Dicke model of 5 qubits with a diamagnetic term

N = 5 qubits with Pauli matrices X, Y, Z couple to an untruncated mode through q = a + a† and y = ΣXᵢ/√N. In units of a's quantum,
H = a†a + 0.75ΣZᵢ + 0.25q² + 0.6qy.
Enclose the ground energy E over all spin sectors, and ⟨q²⟩.

Bounds and percentage ranges are rounded outwards (lower ends down, upper ends up), and product states' energies are rounded up. Gaps and percentage errors come from the printed numbers.

With |A|² = A†A, a†a = |a − a†|²/4 + q²/4 − 1/2, so the commuting coordinates x = (q, y) have the potential xᵀKx/4, with K = [2, 1.2; 1.2, 0]. The qubits' splitting is Δ = 1.5. If their total spin were an oscillator (Holstein–Primakoff), the squared frequencies would be the eigenvalues of diag(1, 1.5)(K + diag(0, 1.5)), so z² − 4.25z + 2.34 = 0 and z ≈ 0.650, 3.60. The unrounded roots estimate E as (Σ√z − 2.5)/2 − 3.75 ≈ −3.6482. A product state with ⟨X⟩ = 0, and each mode in its best Gaussian state, gives E ≤ −3.5428. Ritz's method on 486 permutation-symmetric states about it gives E ≤ −3.6438, a gain of C ≈ 0.101.

From below, subtract |A|²/4 for one operator A on each mode and each qubit, as if the ground state were a Gaussian in x.
For a: A = (a − a†) + 1.31q + 0.44y. Its commutator leaves (1.31 − 1)/2 = 0.155.
For a qubit: A = −icY + 1.26(X − y/√5) + (0.53q + 1.17y)/√5. Its own X has the weight 1.26 + (1.17 − 1.26)/5 = 1.242, so c = 1.5/1.242 ≈ 1.20773 makes the commutator supply 0.75Z. In the sum over the group, Σ(X − y/√N)² = N − y² and its cross terms cancel, so the group costs 5(c² + 1.26²)/4 ≤ 3.8078.
Let W's rows be the linear forms in x that end each A. What is left of K is
K + diag(0, 1.26²) − WᵀW = [0.003, 0.0035; 0.0035, 0.0251].
That is positive semidefinite, with the nonzero pivots 0.0030, 0.021, so E ≥ 0.155 − 3.8078 = −3.6528.

With more digits, and with parts of W left out:
restriction | lower bound | gap/C | time
no x in the mode's A (adiabatic) | −4.251 | 6.0 | 10 ms
W diagonal | −4.162 | 5.1 | 10 ms
no q in the qubits' A | −3.744 | 0.99 | 10 ms
no y in the mode's A | −3.734 | 0.89 | 10 ms
no restriction | −3.6452 | 0.014 | 10 ms
The oscillator estimate is too low by 2.9% to 4.4% of C.

Re-optimized squares give H + 0.05q² ≥ −3.602 and H − 0.05q² ≥ −3.6922. Subtracting E ≤ −3.6438 and dividing shows 0.836 ≤ ⟨q²⟩ ≤ 0.968 in the ground state, where a's vacuum has 1.

With one thing changed, and C taken afresh in each row:
change | product state's ⟨X⟩ | its energy | oscillator estimate | E | gap/C
mode–qubit couplings × 0.25 | 0 | −3.5428932 | −3.5484046 | [−3.5483987, −3.5483962] | 4.5e-4
× 0.5 | 0 | −3.542893 | −3.565606 | [−3.565496, −3.565454] | 0.0019
× 0.75 | 0 | −3.54289 | −3.59689 | [−3.59620, −3.59593] | 0.0051
× 1.5 | 0.378 | −3.554 | unstable | [−3.864, −3.838] | 0.092
× 2 | 0.854 | −4.369 | unstable | [−4.672, −4.487] | 1.6
each N × 4 | 0 | −14.79289 | −14.89820 | [−14.89739, −14.89699] | 0.0038
each N × 20 | 0 | −74.792893 | −74.898204 | [−74.898038, −74.897953] | 8.1e-4